Casimir inequalities for a spin-1 Heisenberg strip with four sites, one square and two pentagons per cell

Each cell n ∈ ℤ has spins aₙ, bₙ, cₙ and dₙ of length 1 (ħ = 1), and

H = Σₙ [aₙ·bₙ + 2 (aₙ·dₙ + bₙ·cₙ + bₙ·aₙ₊₁ + cₙ·dₙ + dₙ·bₙ₊₁)].

Bound the ground-state energy per cell, e, in exact rationals by adding angular momenta.

Bounds and percentage ranges are rounded outwards (lower ends down, upper ends up). The gap and percentages come from the printed bounds.

Averaged over n, let x = ⟨aₙ·bₙ⟩, y = ⟨aₙ·dₙ⟩, z = ⟨bₙ·cₙ⟩, u = ⟨bₙ·aₙ₊₁⟩, v = ⟨cₙ·dₙ⟩ and w = ⟨dₙ·bₙ₊₁⟩, so that e = x + 2y + 2z + 2u + 2v + 2w. A block here is two groups of spins, with one coupling inside each and one between them. The pairs in a group of total length A add up to [A(A + 1) − Σs(s + 1)]/2, and groups of lengths A ≥ B have a scalar product in [−B(A + 1), AB]. A block's lowest level is a linear inequality on the means, and a linear program combines these.

Single bonds give x ≥ −2, y ≥ −2, z ≥ −2, u ≥ −2, v ≥ −2 and w ≥ −2, so e ≥ −2 − 4 − 4 − 4 − 4 − 4 = −22.

Blocks of three spins:
- b₁·(a₁ + a₂) ≥ −1×(2 + 1), so x + u ≥ −3 (the last optimum had −4).
- d₁·(a₁ + c₁) ≥ −1×(2 + 1), so y + v ≥ −3 (was −4).
- b₁·(c₁ + a₂) ≥ −1×(2 + 1), so z + u ≥ −3 (was −4).
- b₂·(d₁ + c₂) ≥ −1×(2 + 1), so z + w ≥ −3 (was −4).
- b₂·(d₁ + a₃) ≥ −1×(2 + 1), so u + w ≥ −3 (was −4).
Then e = (x + u) + 2(y + v) + (1/2)(z + u) + (3/2)(z + w) + (1/2)(u + w) ≥ −3 − 6 − 3/2 − 9/2 − 3/2 = −33/2 = −16.5. An optimal point is x = −3/2, y = −3/2, z = −3/2, u = −3/2, v = −3/2, w = −3/2.

Blocks of four spins:
- b₁·(a₁ + c₁ + a₂) ≥ −1×(3 + 1), so x + z + u ≥ −4 (was −9/2).
- d₁·(a₁ + c₁ + b₂) ≥ −1×(3 + 1), so y + v + w ≥ −4 (was −9/2).
Then e = (x + z + u) + 2(y + v + w) + (z + u) ≥ −4 − 8 − 3 = −15. An optimal point is x = −1, y = −1, z = −1, u = −2, v = −2, w = −1. Such blocks of five or six gain nothing in x, y, z, u, v and w alone.

Bring in the uncoupled p = ⟨aₙ·cₙ⟩, q = ⟨cₙ·aₙ₊₁⟩, r = ⟨cₙ·bₙ₊₁⟩ and t = ⟨aₙ·bₙ₊₁⟩, which must cancel in the end:
- With a₂ + b₂ of length 0, 1 or 2, −c₁·(a₂ + b₂) + a₂·b₂ is at least 0 − 2 = −2, −1 − 1 = −2 or −2 + 1 = −1, so x − q − r ≥ −2.
- With a₁ + c₁ + b₂ of length 0, 1, 2 or 3, 3 d₁·(a₁ + c₁ + b₂) + a₁·c₁ + a₁·b₂ + c₁·b₂ is at least 0 − 3 = −3, −6 − 2 = −8, −9 + 0 = −9 or −12 + 3 = −9, so 3y + 3v + 3w + p + r + t ≥ −9.
- With c₁ + a₂ of length 0, 1 or 2, 2 b₁·(c₁ + a₂) + c₁·a₂ is at least 0 − 2 = −2, −4 − 1 = −5 or −6 + 1 = −5, so 2z + 2u + q ≥ −5.
- With c₁ + b₂ of length 0, 1 or 2, −2 a₁·(c₁ + b₂) + c₁·b₂ is at least 0 − 2 = −2, −2 − 1 = −3 or −4 + 1 = −3, so −2p + r − 2t ≥ −3.
Then e = (x − q − r) + (2/3)(3y + 3v + 3w + p + r + t) + (2z + 2u + q) + (1/3)(−2p + r − 2t) ≥ −2 − 6 − 5 − 1 = −14. An optimal point is x = −2, y = −1, z = −1, u = −1, v = −2, w = −1, p = 1, q = −1, r = 1, t = 1.

All two-group blocks of up to six among seven consecutive spins (ordered a₁, b₁, c₁, d₁, a₂, …), with 24 unknowns, give e ≥ −1723/125 = −13.784 from 22 inequalities, a separate certificate that is not printed. The uncoupled p, q, r and t were picked with hindsight, by trying subsets of the means in this program's certificate.

From above, take products of blocks in which two groups at full length are coupled to their least total spin. The projection theorem gives the moments, and a bond between blocks has their product. Periods of 1 and 2 cells were searched.
- Single spins, repeated every cell: point a₁, c₁ up and b₁, d₁ down. Then x = −1, y = −1, z = −1, u = −1, v = −1 and w = 1, so e ≤ −7.
- Pairs, repeated every cell: couple b₁ with a₂ to a singlet, so that ⟨b₁·a₂⟩ = −2; likewise c₁ with d₁. Then x = 0, y = 0, z = 0, u = −2, v = −2 and w = 0, so e ≤ −8.
- Up to five spins, repeated every cell: couple a₁ + c₁ (spin 2) with b₁ + d₁ (spin 2) to a singlet, so that, for example, ⟨a₁·b₁⟩ = −3/2. Then x = −3/2, y = −3/2, z = −3/2, u = 0, v = −3/2 and w = 0, so e ≤ −21/2 = −10.5.

Numerically, locally translation-invariant density matrices on 7 spins certify e ≥ −12.966 (0.3 s for the best cluster tried), and a matrix-product state of bond dimension 32 certifies e ≤ −12.309 (2 s). The gap between the rational bounds −1723/125 (from all two-group blocks) and −21/2 is 3.28, about 27% of |e| ≈ 12.309. By the numerical bounds, the rational lower bound's own error is 24 to 45% of that gap.

The matrix-product state has x = −0.516, y = −1.310, z = −1.240, u = −1.202, v = −1.339, w = −0.806, p = 0.769, q = 0.478, r = 0.396 and t = 0.547 (uncertified). Its excess over −14, which includes its own error, is the sum of each inequality's slack times its multiplier:

inequality | slack | multiplier | product
x − q − r ≥ −2 | 0.610 | 1 | 0.610
3y + 3v + 3w + p + r + t ≥ −9 | 0.347 | 2/3 | 0.231
2z + 2u + q ≥ −5 | 0.594 | 1 | 0.594
−2p + r − 2t ≥ −3 | 0.764 | 1/3 | 0.255

These products, from the rounded means, add up to 1.690.

With coupling J on the y, z, u, v and w bonds, e = x + Jy + Jz + Ju + Jv + Jw. Leaving out the uncoupled pairs, the inequalities above give:

J | optimal x, y, z, u, v, w | e ≥
0 to 1 | −2, −1, −1, −1, −2, −1 | −2 − 6J
1 to 4 | −1, −1, −1, −2, −2, −1 | −1 − 7J